An off-centre donor in a flat parabolic dot and a perpendicular magnetic field

The confinement has ω_x = 4 and ω_y = 4, and B = 4 lies along z. In effective atomic units and without spin, H = ½(p + A)² + 8(x − 1)² + 8y² − 1/r, with A = (−2y, 2x). Enclose E, the lowest level, in the 2D continuum.

Bounds, including intermediate ones, are rounded outwards (lower ones down, upper ones up). Gaps and percentages come from the printed numbers.

Expanded, H = H₀ − 1/r with H₀ = ½p² + 10r² − 16x + 2L_z + 8. Its normal modes have Ω⁴ − 48Ω² + 256 = 0, or Ω = 2.472 and 6.472. So its spectrum starts at E₀ ≈ 4.472.

By the diamagnetic inequality, 0.35(p + A)² − 1/r ≥ −2/0.7. The rest of H is at least 2.271, so E ≥ −0.587. Giving 0.205p² to the attraction puts its level n = 1/2 at −2/0.41. Then H₀ − 0.205p² has Ω⁴ − 31.6Ω² + 60.84 = 0, or Ω = 1.4351 and 5.4351; and a classical minimum of −328/195, so it's at least 1.753. Together, E ≥ −3.126. From above, the trial function e^(−λr) with n, m = 1/2, 0 has ⟨H⟩ = 0.5λ² − 2λ + 8 + 15/λ², and λ = 3.1 gives E ≤ 8.166.

To prove E ≥ ε, show that H − ε has no negative eigenvalue. For a share t of the kinetic energy, write H − ε = [t(p² + λ²)/2 − 1/r] + W. The bracket is diagonal in the Sturmians, which are Coulomb functions with the common exponent λ and ⟨1/r⟩ = 1. Its entries are tλn − 1, with n = radial nodes + |m| + ½, so only the first few are negative. If W ≥ 0, then W ≥ WP(PWP)⁻¹PW for any projector P (Aronszajn), and with P on a few Sturmians that leaves a finite matrix. For one function φ, with w = ⟨s, Wφ⟩ on each Sturmian s, the determinant changes sign, so that one negative eigenvalue is lifted, if ⟨φ, Wφ⟩ + Σw²/(tλn − 1) < 0. Sturmians left out of a table have w = 0.

Take t = 0.18, λ = 4.5 and ε = 1.7. Then H₀ − 0.09p² has Ω⁴ − 40.8Ω² + 153.76 = 0, or Ω = 2.0497 and 6.0497; and a classical minimum of −72/155, so it's at least 3.5851. That is at least ε + tλ²/2 = 3.5225, so W ≥ 0. For the single Sturmian φ with n, m = 1/2, 0, which L_z annihilates,
  Wφ = [1.845/r − 3.825 + 10r² − 16x]φ.
The table has each operator's element between s and φ at λ = 1. By scaling, w is their sum with the weights −3.825/4.5 = −0.85, 10/4.5³ ≈ 0.10974 and −16/4.5² ≈ −0.79012, plus 1.845 for s = φ.
s (n, m) | overlap | r² | x | w | tλn − 1 | w²/(tλn − 1)
1/2, 0 | 1/2 | 3/4 | 0 | 1.502 | −0.595 | −3.792
3/2, 0 | −1/2 | −9/4 | 0 | 0.1781 | 0.215 | 0.1475
3/2, 1 | 0 | 0 | 3√2/8 | −0.4190 | 0.215 | 0.8166
3/2, −1 | 0 | 0 | 3√2/8 | −0.4190 | 0.215 | 0.8166
5/2, 0 | 0 | 9/4 | 0 | 0.2469 | 1.025 | 0.05947
5/2, 1 | 0 | 0 | −√6/8 | 0.2419 | 1.025 | 0.05709
5/2, −1 | 0 | 0 | −√6/8 | 0.2419 | 1.025 | 0.05709
7/2, 0 | 0 | −3/4 | 0 | −0.08231 | 1.835 | 0.0037
The last column and ⟨φ, Wφ⟩ = 1.502 add up to −0.33 < 0. That lifts the bracket's only negative entry, so E ≥ 1.7.

Now P takes all Sturmians with n ≤ N. The upper bound is Rayleigh–Ritz's in the same shells, with its own λ, and both are checked in interval arithmetic.
N | functions | λ | t | lower | upper | gap/binding | seconds, given λ
1/2 | 1 | 4.5 | 0.18 | 1.7 | 8.2 | 5.4 | 0.04
3/2 | 4 | 4 | 0.14 | 2.68 | 5.5 | 2.3 | 0.04
5/2 | 9 | 5 | 0.086 | 3.00 | 4.5 | 1.2 | 0.04
9/2 | 25 | 6 | 0.0562 | 3.208 | 3.63 | 0.35 | 0.06
13/2 | 49 | 6 | 0.0544 | 3.251 | 3.350 | 0.082 | 0.08
19/2 | 100 | 8 | 0.03321 | 3.2649 | 3.2709 | 0.0050 | 0.2
27/2 | 196 | 8 | 0.03318 | 3.266092 | 3.266221 | 1.1e-4 | 0.6
39/2 | 400 | 12 | 0.0158 | 3.2661770 | 3.26617928 | 1.9e-6 | 2
51/2 | 676 | 12 | 0.015 | 3.26617925314 | 3.26617925372 | 4.8e-10 | 3
With E₀ ≈ 4.4721359549996, the binding energy obeys 1.20595670127 ≤ E₀ − E ≤ 1.20595670186, and relative gaps use its lower end. The earlier lower bounds fall short of the best upper one by 320% (diamagnetic inequality), 530% (shared kinetic energy) and 130% (one-function projection).

Perturbation theory from −2 adds 11.75 at first order, and −3975/256 (|m| = 0) and −21 (|m| = 1) at second order. Its total, −26.8, is below the best lower bound by 2490% of the binding energy.

Keeping only the lowest angular momenta, at N = 27/2 and the same λ, with t searched afresh:
max abs(m) | its weight in ψ at N = 51/2 (uncertified) | lower | upper
0 | 0.2279 | 1.2 | 7.9
1 | 0.3105 | 2.57 | 5.3
2 | 0.2230 | 3.05 | 4.23
3 | 0.1340 | 3.199 | 3.75
4 | 0.0653 | 3.247 | 3.50

The best Ritz function's moments (uncertified), with the first trial's in brackets, are ⟨1/r⟩ ≈ 1.45 (6.20), ⟨x²⟩ ≈ 0.887 (0.0780), ⟨y²⟩ ≈ 0.103 (0.0780), ⟨x⟩ ≈ 0.865 (0) and ⟨L_z⟩ ≈ −1.51 (0).

Varying the offset, which leaves E₀ the same:
offset | binding at least | at most
0.1 | 4.5558 | 4.5560
0.6 | 2.8419 | 2.8421
1 | 1.2059 | 1.2060
1.3 | 0.8201 | 0.8203

The lowest level of H + gx is concave in g, and its slope is the mean ⟨x⟩. So the chords between lower bounds at ±g and E ≤ 3.26617925372 enclose that mean.
g | lower at g | lower at −g | mean ≥ | ≤
5 | 6.29800596682 | −2.11974219200 | 0.60 | 1.08
0.5 | 3.68635781712 | 2.82150901624 | 0.840 | 0.890
0.05 | 3.30931864127 | 3.22279491078 | 0.8627 | 0.8677